Bose–Hubbard model on the face-centred cubic lattice at fixed chemical potential: moment bootstrap

Each site of the infinite face-centred cubic lattice holds any number of bosons, n = b†b. A site has 12 neighbours.
H = −Σ_⟨ij⟩ (b_i†b_j + h.c.) + 10 Σ n_i(n_i − 1) − 12 Σ n_i.
Bound e, the lowest energy per site over all particle numbers.

Bounds and proved ranges are rounded outwards (lower ends down, upper ends up). Gaps come from the rounded bounds.

For a first lower bound, dropping (b_i − b_j)†(b_i − b_j) ≥ 0 from every bond leaves 10n(n − 1) − 24n on each site. For n = 0, 1, 2, … this convex function starts 0, −24, −28, −12, 24, so e ≥ −28.

Trial states give the upper bounds −19.82 from a mean-field product with ⟨n⟩ = 1.50 and |⟨b⟩| = 1.12; −19.85 from a product of clusters of 4 sites.

The bootstrap works with the moments of a large periodic lattice's ground state, which stays a ground state when averaged over the space group, complex conjugation and the global phase. Let 1 be a neighbour of site 0, and average over the choices. Then
e = −12⟨n⟩ + 10⟨b†²b²⟩ − 12⟨b₀†b₁⟩.
Minimizing this under constraints that the ground state obeys gives a lower bound. For any operators O, the matrix ⟨O†O′⟩ is positive (positivity), and ⟨[H, O]⟩ = 0 (stationarity). As no O can lower the energy, the matrix G(O, O′) = ½⟨O†[H, O′] + O′†[H, O]⟩ is positive too (stability). For example,
G(b, b) = 12⟨n⟩ − 20⟨b†²b²⟩ + 12⟨b₀†b₁⟩
G(b†, b†) = −12 + 28⟨n⟩ + 20⟨b†²b²⟩ − 12⟨b₀†b₁⟩
G(n, n) = 12⟨b₀†b₁⟩
G(b², b²) = 4⟨b†²b²⟩ − 40⟨b†³b³⟩ + 24⟨b₀†²b₀b₁⟩
G(b†b², b†b²) = −8⟨b†²b²⟩ − 48⟨b†³b³⟩ − 20⟨b†⁴b⁴⟩ + 24⟨b₀†²b₀b₁⟩ + 12⟨b₀†³b₀²b₁⟩
G(b†², b†²) = −8 + 224⟨n⟩ + 236⟨b†²b²⟩ + 40⟨b†³b³⟩ − 48⟨b₀†b₁⟩ − 24⟨b₀†²b₀b₁⟩
G(b, b†b²) = −8⟨b†²b²⟩ − 20⟨b†³b³⟩ + 12⟨b₀†²b₀b₁⟩

The first rung is positivity for the operators 1, b₀², b₀³, and b, b† and n on site 0 and its 12 neighbours. Later rungs add stationarity and stability, which grow with the moments in use, and these groups of operators with their adjoints (not counting any that the first rung has):
hops (24 operators): b_i†b_j, n_j on bonds at site 0
cubics (122 operators): b_i, n_i b_i, n_i b_j, b_i†b_j² on the hops' bonds
pairs (49 operators): b_i², b_i b_j there
quartics (73 operators): b_i†²b_i², b_i†²b_i b_j, n_i n_j there
integers: ⟨O†(n₀ − m)(n₀ − m − 1)O′⟩ is positive, for m = 0…3 and O of degree 2 or less
Each dual certificate is checked in interval arithmetic. Its residual is controlled by a priori bounds ⟨b†ᵏbᵏ⟩ ≤ 2.2, 2.7, 2.5, 2.6, … for k = 1, 2, …, which follow from G(bᵏ, bᵏ) ≥ 0.

Each row keeps the earlier constraints. Where there was a choice, the first column shows the gap that each candidate would leave, and the best was taken. Gaps to −19.85 are relative to the size of the best trial state's hopping energy, which is 15.2.
gap if added | added | moments | largest matrix | e ≥ | gap | seconds (other candidates excluded)
– | first rung | 11 | 14 | −28.91 | 60% | 0.06
– | stationarity and stability | 19 | 14 | −28.91 | 60% | 0.04
hops 9.5%, cubics 12%, pairs 60%, quartics 36%, integers 60%* | hops | 117 | 38 | −21.29 | 9.5% | 0.3
cubics 5.6%, pairs 6.3%, quartics 3.9%, integers 9.5%* | quartics | 320 | 111 | −20.45 | 3.9% | 3
cubics 3.3%, pairs 3.9%, integers 3.8% | cubics | 913 | 111 | −20.35 | 3.3% | 24
pairs 3.3%, integers 3.2% | integers | 913 | 111 | −20.34 | 3.2% | 27
– | pairs | 913 | 111 | −20.34 | 3.2% | 24
The last rung has 40 stationarity equations. Its gap is 6.6% without stability, 5.6%* without quartics, 4.7% without hops, 3.8% without cubics, 3.3% without integers, 3.3% without stationarity and still 3.2% without pairs. An asterisk means that the solver stalled short of the optimum, and the entry is the best that was certified with those constraints or some of them.

Some optimal moments of the first and last rungs follow. They are uncertified, and quantities at an optimum use their unrounded values. Extremizing a moment on the last rung, with the energy held below the best trial state's, proves a range for it. A dash marks a first-rung moment that isn't in e, or a range that wasn't calculated.
moment | first rung | last rung | proved range
⟨n⟩ | 1.70 | 1.52 | 1.41 to 1.59
⟨b†²b²⟩ | 1.19 | 1.33 | 1.09 to 1.49
⟨b₀†b₁⟩ | 1.70 | 1.29 | 1.14 to 1.35
⟨n₀n₁⟩ | – | 2.257 | –
⟨b†³b³⟩ | – | 0.576 | –
At the last optimum, G(b, b†b²)² ≤ G(b, b) G(b†b², b†b²) reads 3.88² ≤ 7.00 × 5.63. The density is strictly between 1 and 2, which excludes a Mott insulator of integer filling. In all, −20.34 ≤ e ≤ −19.85. Fitted to the last rung's moments, the operator A ≈ b₀ + 0.81n₀b₀ − 0.17 Σ_j b_j + 0.022n₀ Σ_j b_j − 0.02 Σ_j n_j b_j has ⟨A†A⟩ = 0.000012 before rounding, against 1.5 for its first term alone, so its square is a nearly tight constraint.

With stationarity, stability, hops, quartics and cubics added, at other chemical potentials:
coefficient of Σ n | e ≥ | trial state's e | ⟨n⟩
−2 | −7.83 | −7.44 | 0.87 to 1.07
−7 | −13.43 | −12.98 | 1.14 to 1.33
−17 | −28.58 | −28.03 | 1.67 to 1.85
−22 | −38.11 | −37.52 | 1.93 to 2.11